Two-electron density-matrix bounds for NiCN, (9e, 6o)

The model geometry is linear, with these bond lengths in Å: Ni–C 1.78; C–N 1.18. H is the Coulomb Hamiltonian of 9 electrons in the 6 natural orbitals of a ²A₂ CASSCF/cc-pVDZ solution, with 16 inner orbitals (10 a₁, 3 b₁, 3 b₂) kept full. This finite model is defined by its integrals in double precision, and its lower bounds say nothing about the continuum.

Orbitals (C2v labels; main atomic weights):
1 (b₁), 2 (b₂): Ni 3dπ
3 (a₁): σ(Ni–C); C 2p 44%, C 2s 38%
4 (a₁): σ on Ni; Ni 3d 75%, Ni 4s 24%
5 (a₂): Ni 3dδ
6 (a₁): σ*(Ni–C); Ni 4s 57%, Ni 3d 20%

The determinant Φ with occupations |222210⟩ and unpaired spins up lies at −1599.1209 hartree. E is H's lowest doublet eigenvalue, in millihartree (mEh) from there, and −E will be called the correlation energy. How closely does each positivity condition bound E, and what does it forbid?

Energy bounds are rounded outwards (lower ones down, upper ones up). The gaps and percentages that follow come from the printed numbers, and are rounded up where marked ≤ and down where marked ≥.

⟨H⟩ is linear in the one- and two-electron density matrices (the moments), so its minimum under conditions that every state obeys is a lower bound, here certified in interval arithmetic. The minimizing moments are called the optimum. With annihilators a, occupations n = a†a and their total N, ⟨B†B⟩ ≥ 0 for any linear combination B of monomials aa (D), a†a† (Q) or a†a (G). For aaa (T1) or a†aa (T2), the three-electron terms cancel in ⟨B†B + BB†⟩ ≥ 0. With S_z = S = 1/2, the sum rules are ⟨X(N↑ − 5)⟩ = ⟨X(N↓ − 4)⟩ = ⟨XS₊⟩ = 0 for X = 1 or a†a. They fix 10 ↑↑, 20 ↑↓ and 6 ↓↓ electron pairs, and 0, 2 and 1 hole pairs. The 276 distinct moments fill blocks of these sizes.
operators | A₁ | A₂ | B₁ | B₂
D, Q, ΔS_z = 0 | 12 | 8 | 8 | 8
D, Q, ΔS_z = ±1 | 3 | 4 | 4 | 4
G, ΔS_z = 0 | 24 | 16 | 16 | 16
G, ΔS_z = ±1 | 12 | 8 | 8 | 8
T1, ΔS_z = ±1/2 | 21 | 23 | 23 | 23
T1, ΔS_z = ±3/2 | 2 | 6 | 6 | 6
T2, ΔS_z = ±1/2 | 81 | 75 | 75 | 75
T2, ΔS_z = ±3/2 | 21 | 23 | 23 | 23

H couples Φ by V = 154 mEh to a function with occupations |222012⟩ that lies Δ = 571 above it, so those two alone reach about Δ/2 − √(V² + Δ²/4) = −39. Full CI (17 ²A₂ functions) gives a state Ψ with the leading weights |222210⟩ 0.920, |222012⟩ 0.059, |222111⟩ 0.018, |220212⟩ 0.0014, |112221⟩ 0.00075 and occupations 1.999, 1.999, 1.997, 1.863, 1.001, 0.141. Ψ proves E ≤ −44.9321 and is numerically exact, so a lower bound's gap to that is its own slack. Among cheaper upper bounds, CISD (13 functions) gives −44.879, with excitations counted by orbital occupations.

In the ladder, Pauli caps each spin orbital at one electron. An eigenvalue is the least value of a condition's mean square over B with coefficients of norm 1, and the last column has those below −10⁻⁵ of the next two conditions, at each optimum.
conditions | E ≥ | gap | gap over −E | seconds | eigenvalues
D | −5175 | 5130.0679 | 11417% | 0.03 | Q −3.5, G −16
D+Pauli | −2985 | 2940.0679 | 6543% | 0.03 | Q −1.0, G −6.5
DQ | −53.36 | 8.4279 | 19% | 0.04 | G −0.087, T1 −0.081
DG | −54.97 | 10.0379 | 22% | 0.06 | Q −0.065, T1 −0.023
DQG | −44.9346 | 0.0025 | 0.0056% | 0.09 | T1 −0.00002, T2 −0.00015
DQG+T1 | −44.9345 | 0.0024 | 0.0053% | 0.2 | T2 −0.00014
DQG+T2 | −44.9322 | 0.0001 | ≤ 0.00023% | 0.5 | –
DQG+T1+T2 | −44.9322 | 0.0001 | ≤ 0.00023% | 0.6 | –

D alone lets orbital 3 [σ(Ni–C)] hold 4.34 electrons, and Pauli closes 43% of the D gap.

The D+Pauli optimum violates Q, for example on orbitals 4 [σ on Ni] and 5 [Ni 3dδ]. For B = a†₄↓a†₅↑, B†B = (1−n₄↓)(1−n₅↑) = 1 − n₄↓ − n₅↑ + n₄↓n₅↑ has the mean 0.012 in Ψ, but −0.995 in that optimum. In all, Q closes 99.7% of the D+Pauli gap. Imposing this inequality alone gives E ≥ −2942, or 1.5% of the gain from Q. All of Q on these 2 orbitals gives E ≥ −2807, or 6.1% of that gain.

The DQ optimum violates G, for example on orbitals 4 [σ on Ni] and 6 [σ*(Ni–C)]. Take B₁ = a†₆↑a₄↑ and B₂ = a†₄↓a₆↓.
rounded mean of | Ψ | DQ
B₁†B₁ = n₄↑(1−n₆↑) = n₄↑ − n₄↑n₆↑ | 0.923 | 0.883
B₂†B₂ = (1−n₄↓)n₆↓ = n₆↓ − n₄↓n₆↓ | 0.062 | 0.017
B₁†B₂ = a†₄↑a₆↑a†₄↓a₆↓ = a†₄↑a†₄↓a₆↓a₆↑ | −0.234 | −0.273
In the last column the cross term's size exceeds the Cauchy–Schwarz limit √(0.883×0.017) = 0.123. For B = B₁ + 3B₂, ⟨B†B⟩ = 0.883 + 9×0.017 − 6×0.273 = −0.602, against 0.077 in Ψ. In all, G closes 99.97% of the DQ gap. Imposing this 2×2 block alone gives E ≥ −49.97, or 40% of the gain from G. All of G on these 2 orbitals gives E ≥ −47.27, or 72% of that gain.

The DG optimum violates Q, for example on orbitals 1 [Ni 3dπ], 4 [σ on Ni] and 6 [σ*(Ni–C)]. Take B₁ = a†₆↑a†₆↓, B₂ = a†₄↑a†₄↓ and B₃ = a†₁↑a†₁↓.
rounded mean of | Ψ | DG
B₁†B₁ = (1−n₆↑)(1−n₆↓) = 1 − n₆↑ − n₆↓ + n₆↑n₆↓ | 0.920 | 0.883
B₂†B₂ = (1−n₄↑)(1−n₄↓) = 1 − n₄↑ − n₄↓ + n₄↑n₄↓ | 0.059 | 0.061
B₃†B₃ = (1−n₁↑)(1−n₁↓) = 1 − n₁↑ − n₁↓ + n₁↑n₁↓ | 0.000 | 0.003
B₁†B₂ = a₆↓a₆↑a†₄↑a†₄↓ = a†₄↑a†₄↓a₆↓a₆↑ | −0.234 | −0.232
B₁†B₃ = a₆↓a₆↑a†₁↑a†₁↓ = a†₁↑a†₁↓a₆↓a₆↑ | −0.009 | −0.038
B₂†B₃ = a₄↓a₄↑a†₁↑a†₁↓ = a†₁↑a†₁↓a₄↓a₄↑ | 0.002 | −0.020
For B = B₁ + 3B₂ + 3B₃, the last column gives ⟨B†B⟩ = 0.883 + 9×0.061 + 9×0.003 − 6×0.232 − 6×0.038 − 18×0.020 = −0.521, against 0.029 in Ψ. In all, Q closes 99.98% of the DG gap. Imposing this 3×3 block alone gives E ≥ −54.36, or 6.1% of the gain from Q. All of Q on these 3 orbitals gives E ≥ −54.12, or 8.5% of that gain.

T1 adds next to nothing to DQG.

The DQG optimum violates T2, for example on orbitals 4 [σ on Ni], 5 [Ni 3dδ] and 6 [σ*(Ni–C)]. Take B₁ = a†₄↑a₆↓a₅↓ and B₂ = a†₄↑a₅↓a₄↓ (braces are anticommutators).
rounded mean of | Ψ | DQG
{B₁†, B₁} = (1−n₄↑)n₅↓n₆↓ + n₄↑(1−n₅↓)(1−n₆↓) = n₄↑ − n₄↑n₅↓ − n₄↑n₆↓ + n₅↓n₆↓ | 0.92030 | 0.92029
{B₂†, B₂} = (1−n₄↑)n₄↓n₅↓ + n₄↑(1−n₄↓)(1−n₅↓) | 0.00302 | 0.00298
{B₁†, B₂} = −[(1−n₄↑)n₅↓ − n₄↑(1−n₅↓)]a†₆↓a₄↓ = (n₄↑ − n₅↓)a†₆↓a₄↓ | −0.05264 | −0.05265
In the last column the cross term's size exceeds the Cauchy–Schwarz limit √(0.92029×0.00298) = 0.05237. For B = B₁ + 17B₂, ⟨B†B + BB†⟩ = 0.92029 + 289×0.00298 − 34×0.05265 = −0.00859, against 0.00332 in Ψ. In all, T2 closes 96% of the DQG gap. Imposing this 2×2 block alone gives E ≥ −44.9344, or 8.3% of the gain from T2. All of T2 on these 3 orbitals gives E ≥ −44.9343, or 13% of that gain.

The DQG+T1 optimum violates T2, for example on orbitals 1, 2 [Ni 3dπ], 5 [Ni 3dδ] and 6 [σ*(Ni–C)]. Take B₁ = a†₆↑a₂↓a₁↓, B₂ = a†₁↑a₅↓a₁↓ and B₃ = a†₁↑a₆↓a₂↓.
rounded mean of | Ψ | DQG+T1
{B₁†, B₁} = n₁↓n₂↓(1−n₆↑) + (1−n₁↓)(1−n₂↓)n₆↑ = n₆↑ + n₁↓n₂↓ − n₁↓n₆↑ − n₂↓n₆↑ | 0.923307 | 0.923250
{B₂†, B₂} = (1−n₁↑)n₁↓n₅↓ + n₁↑(1−n₁↓)(1−n₅↓) | 0.000423 | 0.000396
{B₃†, B₃} = (1−n₁↑)n₂↓n₆↓ + n₁↑(1−n₂↓)(1−n₆↓) | 0.000097 | 0.000109
{B₁†, B₂} = [n₁↓ + (1−n₁↓)]a†₁↑a†₂↓a₆↑a₅↓ = a†₁↑a†₂↓a₆↑a₅↓ | 0.018206 | 0.018246
{B₁†, B₃} = [n₂↓ + (1−n₂↓)]a†₁↑a†₁↓a₆↓a₆↑ = a†₁↑a†₁↓a₆↓a₆↑ | −0.009452 | −0.009528
{B₂†, B₃} = [(1−n₁↑) + n₁↑]a†₁↓a†₅↓a₆↓a₂↓ = a†₁↓a†₅↓a₆↓a₂↓ | −0.000191 | −0.000120
For B = B₁ − 26B₂ + 31B₃, the last column gives ⟨B†B + BB†⟩ = 0.923250 + 676×0.000396 + 961×0.000109 − 52×0.018246 − 62×0.009528 + 1612×0.000120 = −0.050393, against 0.077628 in Ψ. In all, T2 closes 96% of the DQG+T1 gap. Imposing this 3×3 block alone gives E ≥ −44.9339, or 26% of the gain from T2. All of T2 on these 4 orbitals gives E ≥ −44.9322, or 100% of that gain.

The optima's moments, here and above, are uncertified. In this selection, n with no arrow counts both spins, and S is an orbital's spin.
rounded mean of | Ψ | DQG+T1+T2 | DQG+T1 | DQG | DQ
n₁ | 1.999 | 1.999 | 1.999 | 1.999 | 1.951
n₂ | 1.999 | 1.999 | 1.999 | 1.999 | 1.950
n₃ | 1.997 | 1.997 | 1.997 | 1.997 | 1.963
n₄ | 1.863 | 1.863 | 1.863 | 1.863 | 1.811
n₅ | 1.001 | 1.001 | 1.001 | 1.001 | 1.146
n₆ | 0.141 | 0.141 | 0.141 | 0.141 | 0.179
a†₆↑a†₆↓a₄↓a₄↑ | −0.234 | −0.234 | −0.234 | −0.234 | −0.273
a†₆↑a†₆↓a₃↓a₃↑ | −0.035 | −0.035 | −0.035 | −0.035 | −0.050
a†₆↑a†₆↓a₁↓a₁↑ | −0.009 | −0.009 | −0.010 | −0.010 | −0.022
S₅·S₆ | −0.009 | −0.009 | −0.009 | −0.009 | −0.005
S₄·S₅ | −0.009 | −0.009 | −0.009 | −0.009 | −0.006

So −44.9322 ≤ E ≤ −44.9321. CISD provably holds at least 44.879/44.9346 ≥ 99.8% of the correlation energy by DQG, and 44.879/44.9322 ≥ 99.8% by DQG+T1+T2.